Bounds on the magnetization curve of the spin-1 Heisenberg antiferromagnet on a bond-depleted simple cubic lattice, J = (1, 1, 1)

Spins 1 sit on an infinite simple cubic lattice with 2/9 of its bonds removed. Its 3D cell has three sites (A, B1, B2), and A(1,0,0) is A shifted by (1,0,0) cells. Each cell's seven bonds form three symmetry classes:
class 1, J₁ = 1: A–A(1,0,0) (making chains)
class 2, J₂ = 1: A–B1, A–B1(0,1,0), A–B2(0,0,−1), A–B2(0,−1,−1) (making one-dimensional strands)
class 3, J₃ = 1: B1–B2, B1–B2(0,−1,0) (making chains)
H = Σ J Sᵢ·Sⱼ − h Σ Sᶻᵢ counts each bond once, with ħ = 1. Bound the ground-state energy per site e at every h ≥ 0, and the field h* at which all spins become polarized.

Decimal bounds and ranges are rounded outwards (lower ends down, upper ends up). Gaps and the trial energy's size come from the rounded bounds.

Let c₁, c₂, c₃ be the mean of ⟨S·S⟩ over each class, and m that of ⟨Sᶻ⟩, which by site letter is m = (1/3)m(A) + (2/3)m(B). Then e = (1/3)c₁ + (4/3)c₂ + (2/3)c₃ − hm. A piece with total spin T has Tᶻ ≤ T, so any rising line under its levels, plotted against T, is an operator inequality in Tᶻ. Averaged over the piece's symmetry copies, it holds for these means in any state. S₁, S₂, … are a piece's spins as listed, and a sum of spins shares its letter with its quantum number.

The bond A–A(1,0,0) has levels −2, −1, 1 at T = 0, 1, 2, so c₁ ≥ max[−2, 2m(A) − 2, 4m(A) − 3].
The bond A–B1 likewise gives c₂ ≥ max[−2, m(A) + m(B) − 2, 2m(A) + 2m(B) − 3].
The bond B1–B2 likewise gives c₃ ≥ max[−2, 2m(B) − 2, 4m(B) − 3].
(a) On the four-arm star {A, B1, B1(0,1,0), B2(0,0,−1), B2(0,−1,−1)}, K = S₂+S₃+S₄+S₅ and T = S₁+K give S₁·K = (1/2)T(T+1) − (1/2)K(K+1) − 1. Its lowest level for each T is −2, −3, −4, −5, −1, 4 at T = 0, 1, 2, 3, 4, 5, and Tᶻ averages to m(A) + 4m(B). So
  4c₂ ≥ max[−5, 4m(A) + 16m(B) − 17, 5m(A) + 20m(B) − 21].
(b) On the square {A, B2, B1, B1(0,1,0)} (opposite corners first), K = S₁+S₂, L = S₃+S₄ and T = K+L give K·L = (1/2)T(T+1) − (1/2)L(L+1) − (1/2)K(K+1). Its lowest level for each T is −6, −5, −3, 0, 4 at T = 0, 1, 2, 3, 4, and Tᶻ averages to m(A) + 3m(B). So
  2c₂ + 2c₃ ≥ max[−6, m(A) + 3m(B) − 6, 2m(A) + 6m(B) − 7, 3m(A) + 9m(B) − 9, 4m(A) + 12m(B) − 12].
(c) On the six-arm star {A, B1, A(1,0,0), A(−1,0,0), B1(0,1,0), B2(0,0,−1), B2(0,−1,−1)}, K = S₂+…+S₇ and T = S₁+K give S₁·K = (1/2)T(T+1) − (1/2)K(K+1) − 1. Its lowest level for each T is −2, −3, −4, −5, −6, −7, −1, 6 at T = 0, 1, 2, 3, 4, 5, 6, 7, and Tᶻ averages to 3m(A) + 4m(B). So
  2c₁ + 4c₂ ≥ max[−7, 18m(A) + 24m(B) − 37, 21m(A) + 28m(B) − 43].
(d) The square {A, A(0,1,0), B1(0,1,0), B2(0,0,−1)} (opposite corners first) has the levels of (b), and Tᶻ averages to 2m(A) + 2m(B). So
  4c₂ ≥ max[−6, 2m(A) + 2m(B) − 6, 4m(A) + 4m(B) − 7, 6m(A) + 6m(B) − 9, 8m(A) + 8m(B) − 12].

Minimizing e under these, with c₁ ≤ 1, c₂ ≤ 1, c₃ ≤ 1, |m(A)| ≤ 1 and |m(B)| ≤ 1, gives a broken line:
h | optimal c₁, c₂, c₃ | optimal m(A), m(B) | e ≥
0 to 3/2 | −1, −5/4, −7/4 | 1/2, −1/6 | −19/6 − (1/18)h
3/2 to 5/3 | −1, −5/4, −3/2 | 1/2, 0 | −3 − (1/6)h
5/3 to 10/3 | −6/5, −23/20, −27/20 | 2/5, 1/5 | −17/6 − (4/15)h
10/3 to 5 | −8/5, −19/20, −11/20 | 1/5, 3/5 | −13/6 − (7/15)h
5 to 6 | −5/3, −11/12, −1/3 | 1/6, 2/3 | −2 − (1/2)h
6 to 54/7 | −5/3, −3/4, 1/3 | 1/6, 5/6 | −4/3 − (11/18)h
54/7 to 63/8 | −10/9, −1/4, 5/9 | 4/9, 8/9 | −1/3 − (20/27)h
63/8 to 77/8 | −1, −9/56, 4/7 | 1/2, 25/28 | −1/6 − (16/21)h
77/8 to 32/3 | −3/5, 0, 3/5 | 3/5, 9/10 | 1/5 − (4/5)h
above 32/3 | 1, 1, 1 | 1, 1 | 7/3 − h
As e is concave in h, and its slope is at least −1, only the corners need proof, each by a positive combination of the inequalities. For example:
  h = 0: e = (2/3)(c₂ + c₃) + (1/3)(c₁ + 2c₂) ≥ −2 − 7/6 = −19/6
  h = 6: e = (1/3)(c₁ − 2m(A)) + (2/3)(c₃ − 4m(B)) + (4/3)(c₂ − m(A) − m(B)) ≥ −2/3 − 2 − 7/3 = −5
  h = 32/3: e = (1/3)(c₁ − 4m(A)) + (20/27)(c₂ − 2m(A) − 2m(B)) + (2/3)(c₃ − 4m(B)) + (4/27)(4c₂ − 5m(A) − 20m(B)) ≥ −1 − 20/9 − 2 − 28/9 = −25/3

Trial states give upper bounds. In the cone state the spins have azimuth 0° at A, 180° at B1, 0° at B2, advancing by 180°, 0° and 180° per cell along the axes, and one polar angle θ. So e ≤ −(7/3) sin²θ + (7/3) cos²θ − h cos θ, which is least at cos θ = (3/28)h, up to 1.
State 1 has all spins up: c₁ = 1, c₂ = 1, c₃ = 1 and m = 1, so e ≤ 7/3 − h.

The pieces are added one at a time below. Gaps are relative to 2.333, the size of the trial energy at h = 0. The last column is what the inequalities allow once e is at most the trial energy, before that is rounded.
h | e ≥ from bonds | with (a) | with (b) | with (c) | with (d) | e ≤ | gap | m over its saturated value
0 | −4.667 | −3.667 | −3.500 | −3.167 | −3.167 | −2.333 (cone) | 36% | ≤ 0.42
2 | −4.667 | −3.667 | −3.612 | −3.389 | −3.367 | −2.547 (cone) | 35% | ≤ 0.62
4 | −4.667 | −4.500 | −4.278 | −4.100 | −4.034 | −3.190 (cone) | 36% | ≤ 0.77
6 | −5.334 | −5.334 | −5.250 | −5.167 | −5.000 | −4.261 (cone) | 32% | 0.22 to 0.88
8 | −6.667 | −6.500 | −6.367 | −6.367 | −6.262 | −5.761 (cone) | 21% | 0.43 to 0.97
10 | −8.000 | −7.834 | −7.834 | −7.834 | −7.800 | −7.666 (state 1) | 5.7% | 0.70 to 1.00

Above h = 32/3 the lower bound equals the polarized state's energy, so h* ≤ 32/3. The cone is lower than that state up to h = 28/3. Small tilts εu, with u = 2, −1, 1 on A, B1, B2 and reversed with each step along the first or third axis, do better. As Σ(uᵢ − uⱼ)² is 16, 36 and 8 by class, they change a cell's energy by ε²/2 times hΣSᵢuᵢ² − ΣJSᵢSⱼ(uᵢ − uⱼ)² = 6h − 60, which is negative for h < 10. So 10.000 ≤ h* ≤ 10.667.